A triangle in the magnetic field B = 1.2

The vertices are (0, 0), (6, 2) and (1, 5). Bound the lowest eigenvalue λ₁ of the continuum (−i∇ − A)², with curl A = B and hard walls.

Bounds, including that on |A|, are rounded outwards (lower ones down, upper ones up). Percentages come from the printed bounds.

The flux is 1.2×14/2π = 2.67 quanta. Take A = B(−0.6y + 1.4, 0.4x − 0.8).

corner | A/B | squared
(0, 0) | (1.4, −0.8) | 2.6
(6, 2) | (0.2, 1.6) | 2.6
(1, 5) | (−1.6, −0.4) | 2.72

So |A| ≤ 1.65B, and by the triangle inequality no √λₙ moves faster than 1.65 per unit of B. If the bound so carried for level n exceeds Ritz value n − 1, Lehmann–Goerisch restores tight lower bounds below n. Each step thus spends at least one level. At B = 0, where Lehmann–Goerisch starts the chain from Liu's bound on a higher level, 1.6539 ≤ λ₁ ≤ 1.6540. Each row carries one bound to the next field, checks it against the Ritz value below it, and encloses λ₁ there.

at the old B | new B | carried bound | Ritz | λ₁
λ₂₃ ≥ 25.45 | 0.01 | (√25.45 − 0.0165)² ≥ 25.28 | λ₂₂ ≤ 24.71 | 1.654 to 1.655
λ₂₁ ≥ 24.21 | 0.05 | (√24.21 − 0.066)² ≥ 23.56 | λ₂₀ ≤ 23.28 | 1.654 to 1.655
λ₂₀ ≥ 23.09 | 0.06 | (√23.09 − 0.0165)² ≥ 22.93 | λ₁₉ ≤ 22.60 | 1.654 to 1.655
λ₁₉ ≥ 22.39 | 0.1 | (√22.39 − 0.066)² ≥ 21.76 | λ₁₈ ≤ 21.40 | 1.655 to 1.656
λ₁₈ ≥ 21.26 | 0.18 | (√21.26 − 0.132)² ≥ 20.06 | λ₁₇ ≤ 19.86 | 1.660 to 1.661
λ₁₇ ≥ 19.72 | 0.27 | (√19.72 − 0.1485)² ≥ 18.42 | λ₁₆ ≤ 18.32 | 1.667 to 1.668
λ₁₅ ≥ 17.81 | 0.3 | (√17.81 − 0.0495)² ≥ 17.39 | λ₁₄ ≤ 17.18 | 1.671 to 1.672
λ₁₄ ≥ 17.08 | 0.37 | (√17.08 − 0.1155)² ≥ 16.13 | λ₁₃ ≤ 16.06 | 1.679 to 1.680
λ₁₃ ≥ 15.92 | 0.44 | (√15.92 − 0.1155)² ≥ 15.01 | λ₁₂ ≤ 14.85 | 1.690 to 1.691
λ₁₂ ≥ 14.80 | 0.53 | (√14.80 − 0.1485)² ≥ 13.67 | λ₁₁ ≤ 13.62 | 1.707 to 1.708
λ₁₁ ≥ 13.58 | 0.61 | (√13.58 − 0.132)² ≥ 12.62 | λ₁₀ ≤ 12.57 | 1.724 to 1.725
λ₁₀ ≥ 12.53 | 0.71 | (√12.53 − 0.165)² ≥ 11.38 | λ₉ ≤ 11.27 | 1.749 to 1.750
λ₉ ≥ 11.25 | 0.78 | (√11.25 − 0.1155)² ≥ 10.48 | λ₈ ≤ 10.36 | 1.768 to 1.769
λ₈ ≥ 10.35 | 0.84 | (√10.35 − 0.099)² ≥ 9.722 | λ₇ ≤ 9.654 | 1.786 to 1.787
λ₇ ≥ 9.645 | 0.99 | (√9.645 − 0.2475)² ≥ 8.168 | λ₆ ≤ 8.076 | 1.837 to 1.838
λ₆ ≥ 8.073 | 1.14 | (√8.073 − 0.2475)² ≥ 6.727 | λ₅ ≤ 6.678 | 1.895 to 1.896
λ₅ ≥ 6.676 | 1.2 | (√6.676 − 0.099)² ≥ 6.174 | λ₄ ≤ 6.131 | 1.92134 to 1.92135

After 17 steps with 651 quintic functions (3.8 s), 1.92134 ≤ λ₁ ≤ 1.92135, a width of 0.0037% of the magnetic shift, which is about 1.92135 − 1.6539 = 0.26745. Also 3.236 ≤ λ₂ ≤ 3.237 and 4.520 ≤ λ₃ ≤ 4.521. The Landau bound λ₁ ≥ B reaches 62% of λ₁, and the diamagnetic bound, which is the field-free 1.6539, reaches 86%. Uncertified, the field-free state has the position covariance C ≈ [0.478, 0.009; 0.009, 0.373], so its shift B² det C/tr C ≈ 0.302 in the best linear gauge is 1.13 times the true one.